Grand potential of free fermions on a three-dimensional net with coordination 2, 4 and 6 at T = 1/2

The infinite net has sites A, B, C and D in each cell (r₁,r₂,r₃). The bonds are A–A(0,1,0), A–A(0,0,1), A–B, A–D(−1,0,0), B–B(0,1,0), B–B(0,0,1), B–C, C–C(0,0,1), C–D and their translates, where a bare letter means cell 0. Spinless fermions hop with the one-particle matrix h, whose elements are −1 on every bond, at zero chemical potential. With Boltzmann's constant 1, bound W = −T ln 2 − Ω, where Ω is the grand potential per site.

Bounds are rounded outwards (lower ones down, upper ones up), and the gaps between them come from the printed numbers.

Over h's eigenvalues ε, Ω = ⟨ε⟩/2 − T⟨ln 2cosh(ε/2T)⟩. So W is the mean of g(x) = (1/2) ln cosh(√x) over the spectrum of x = h². As a sum of T ln(1 + x/ν²) over Matsubara frequencies ν, g has derivatives of alternating sign. The absolute entries of h map the site weights (2, 2, 1, 1) to (11, 11, 5, 3), at most 11/2 times as much, so x ≤ 121/4.

Summing the squares in a row of hᵏ gives the diagonal of h²ᵏ.
At A, h²: 6×1² = 6; h⁴: 6² + 8×2² + 10×1² = 78; h⁶: 15² + 4×14² + 7² + 4×6² + 14×3² + 8×2² + 12×1² = 1372; h⁸: 78² + 2×47² + 2×46² + 4×42² + 4×25² + 22² + 2×16² + 2×15² + 9×12² + 4×8² + 6×6² + 12×4² + 20×3² + 4×2² + 12×1² = 27904.
At B, h²: 6×1² = 6; h⁴: 6² + 10×2² + 8×1² = 84; h⁶: 3×15² + 2×14² + 11² + 4×6² + 18×3² + 6×2² + 10×1² = 1528; h⁸: 84² + 2×47² + 2×46² + 4×44² + 2×31² + 2×28² + 2×25² + 2×21² + 16² + 9×12² + 12×6² + 18×4² + 14×3² + 4×2² + 10×1² = 31496.
At C, h²: 4×1² = 4; h⁴: 4² + 2×2² + 8×1² = 32; h⁶: 11² + 2×8² + 5² + 8×3² + 4×2² + 12×1² = 374; h⁸: 32² + 2×31² + 22² + 2×21² + 2×13² + 12² + 2×10² + 4×8² + 6×6² + 10×4² + 12×3² + 6×2² + 12×1² = 5770.
At D, h²: 2×1² = 2; h⁴: 2² + 8×1² = 12; h⁶: 7² + 5² + 12×2² + 12×1² = 134; h⁸: 3×16² + 2×15² + 2×12² + 2×10² + 4×6² + 22×3² + 12×2² + 12×1² = 2108.

For k = 0, 1, …, the moments mₖ = ⟨xᵏ⟩ begin 1, 9/2, 103/2, 852, 33639/2, 364847, 8358248, 198177498. The means of (121/4 − x)xᵏ begin 103/4, 677/8, 5647/8, 17907/2, 1151543/8, 10713495/4.

A Gauss, Radau or Lobatto rule replaces the spectrum by a few weighted nodes with the same moments up to order K, fixing none, one or both ends of x's range as nodes. The others are the roots of a polynomial that is orthogonal under the weight which vanishes at those ends. The rule integrates a Hermite interpolant of g, whose remainder has one sign, so rules with a node at 0 give lower bounds and the others upper bounds.
K = 1: Lobatto gives (103/121) g(0) + (18/121) g(121/4), so W ≥ 0.357.
   Gauss gives g(9/2), so W ≤ 0.722.
K = 2: Radau gives (125/206) g(0) + (81/206) g(103/9), so W ≥ 0.529.
   Radau gives 0.9550 g(677/206) + 0.04501 g(121/4) ≈ 0.5472 + 0.1082, so W ≤ 0.656.
K = 3: Lobatto gives 0.5159 g(0) + 0.46307 g(5647/677) + 0.02107 g(121/4) ≈ 0 + 0.5089 + 0.0506, so W ≥ 0.559.
   Gauss, from the roots of 125x² − 2481x + 4727, gives 0.8482 g(2.135) + 0.1518 g(17.71) ≈ 0.348 + 0.267, so W ≤ 0.615.
K = 4: Radau, from the roots of 4727x² − 127239x + 561201, gives 0.4135 g(0) + 0.5080 g(5.558) + 0.07848 g(21.36) ≈ 0 + 0.425 + 0.154, so W ≥ 0.579.
   Radau, from the roots of 704953x² − 10932349x + 16603547, gives 0.78429 g(1.7065) + 0.2045 g(13.80) + 0.01122 g(121/4) ≈ 0.2682 + 0.3090 + 0.0270, so W ≤ 0.605.
K = 5: Lobatto, from the roots of x² − 22.592x + 82.645, gives 0.3688 g(0) + 0.5175 g(4.591) + 0.10733 g(18.001) + 0.006353 g(121/4) ≈ 0 + 0.3786 + 0.1905 + 0.0153, so W ≥ 0.584.
   Gauss, from the roots of 464132x³ − 15808199x² + 120897579x − 125357321, gives 0.68319 g(1.2265) + 0.26800 g(9.3956) + 0.04881 g(23.44) ≈ 0.1769 + 0.3181 + 0.1012, so W ≤ 0.597.

Gaps are relative to the last row's midpoint, W ≈ 0.592, and some odd K are skipped.
K | W ≥ | W ≤ | gap/W
6 | 0.5887 | 0.5944 | 0.96%
7 | 0.5900 | 0.5929 | 0.49%
8 | 0.5909 | 0.5924 | 0.25%
10 | 0.59146 | 0.59183 | 0.063%
12 | 0.591595 | 0.591692 | 0.016%
14 | 0.591629 | 0.591656 | 0.0046%
These rules and 14 exact moments took 0.4 s. The high-temperature series begins 9/8 − 103/48 + 142/15 − 190621/3360 ≈ −48.29, with growing terms. At K = 8, knowing only x ≤ 121/2 gives W ≤ 0.5927, and having no ceiling W ≤ 0.5929, which multiply the gap by 1.2 and 1.3.

The derivatives of ½√x tanh(√x/2T) and of √x alternate too. At K = 14, the first gives the energy −0.81286 ≤ ⟨H − μN⟩ ≤ −0.81262 per site, hence for the entropy s = (⟨H − μN⟩ − Ω)/T, 0.25068 ≤ s ≤ 0.25122. The second gives −0.885 ≤ Ω ≤ −0.867 at T = 0.